Four spin-½ bosons on Haldane's sphere at 2l = 4 with gate-screened repulsion, total spin 0

N = 4 spin-½ bosons share the 5 orbitals of one Landau level on a sphere, a finite shell with l = 2. That is the value 2l = (3/2) N − 2 of Halperin's singlet ν = 2/3 state. With n_m the number of pairs of angular momentum 2l − m (spin triplets for even m, singlets otherwise), and Haldane's pseudopotentials V_m as coefficients,
H = 0.9838 n₀ + 0.4752 n₁ + 0.3611 n₂ + 0.3145 n₃ + 0.296 n₄.
These are the rounded values for 1/r − 1/√(r² + 100) (in units of e²/εℓ) in the n = 0 Landau level, with r the chord in magnetic lengths ℓ and radius √2. There is no neutralizing background. Bound the lowest energy E with total spin S = 0.

Bounds are rounded outwards (lower ones down, upper ones up), and the certificate's constant down. Gaps come from the printed numbers.

The 5 numbers n_m ≥ 0 sum to 6, of which S(S + 1)/2 + 3N(N − 2)/8 = 3 are triplets. Spread evenly over the pair states they give 3.472, the mean energy of all 50 states with S = S_z = 0. The best S = 0 vector in 29 occupation states (7 ms) gives E ≤ 2.439. Gaps to the upper bound are given as shares of the 1.033 gained below that mean.

Minimizing ⟨H⟩ over mean n_m, under conditions that every state obeys, bounds E from below. The rank-k density multipole has the square G_k = 4 + 2 Σ R_k(m) n_m ≥ 0, where the 6j symbol in R_k(m) = 5(−1)^m{2 2 4−m; 2 2 k} makes it a polynomial in x = (4 − m)(5 − m)/12 − 1: R₁ = x, R₂ = (12 x² + x − 4)/7. The spin density gives G′_k = 12 + 2 (Σ_triplet − 3 Σ_singlet) R_k n_m ≥ 0.
With G₁ alone, the minimum 2.412 has n₁ = 2.4, n₂ = 3 and n₃ = 0.6, where R₁ ≈ 0, −0.500, −0.833 and G₁ = 0.
Each row gives the bound, and the multipole that its minimum violates most (relative to its constant term), both from unrounded n_m.
conditions | E ≥ | gap | worst multipole | time
G_k, k ≤ 1 | 2.412 | 2.6% | all ≥ 0 | <1 ms
all G_k, G′_k | 2.412 | 2.6% | all ≥ 0 | <1 ms
Onsager's choice, subtracting the potential's own multipole expansion, gives 2.197 (gap 23%).

A rounded certificate for the full linear program subtracts
0.0964 G₁ − 0.0177 (triplets − 3)
from H, leaving the constant −0.4387 and pair energies ≥ 0.4751. So E ≥ 6·0.4751 − 0.4387 ≥ 2.411. The best trial state's excess of 0.028 over that sits, by unrounded values, in n₄ (96%) and n₀ (3%), with the other 1% in smaller terms. The unrounded certificate, which isn't printed, proves the stronger 2.412.

In all, 2.412 ≤ E ≤ 2.439, with the lower bound from the unrounded certificate.

The mean n_m at each optimum, and the structure factor from all the unrounded n_m (uncertified):
m | x | spread evenly | linear program | best trial
0 | 0.67 | 1.80 | 0 | 0.002
1 | 0 | 2.10 | 2.40 | 2.89
2 | −0.50 | 1.00 | 3.00 | 2.18
3 | −0.83 | 0.90 | 0.60 | 0.11
4 | −1.00 | 0.20 | 0 | 0.82
G_k/4 for k = 1, …, 4, linear program: 0, 0.14, 1.43, 1.14.
Best trial: 0.00, 0.38, 0.70, 1.58.

The same conditions, spin by spin:
S | E ≥ | E ≤
0 | 2.412 | 2.439
1 | 2.394 | 2.781
2 | 2.700 | 2.968
The ground state must have S = 0 or 1. A Zeeman term −B S_z forces S = 2 when B > 0.574, and can't when 0 ≤ B < 0.130.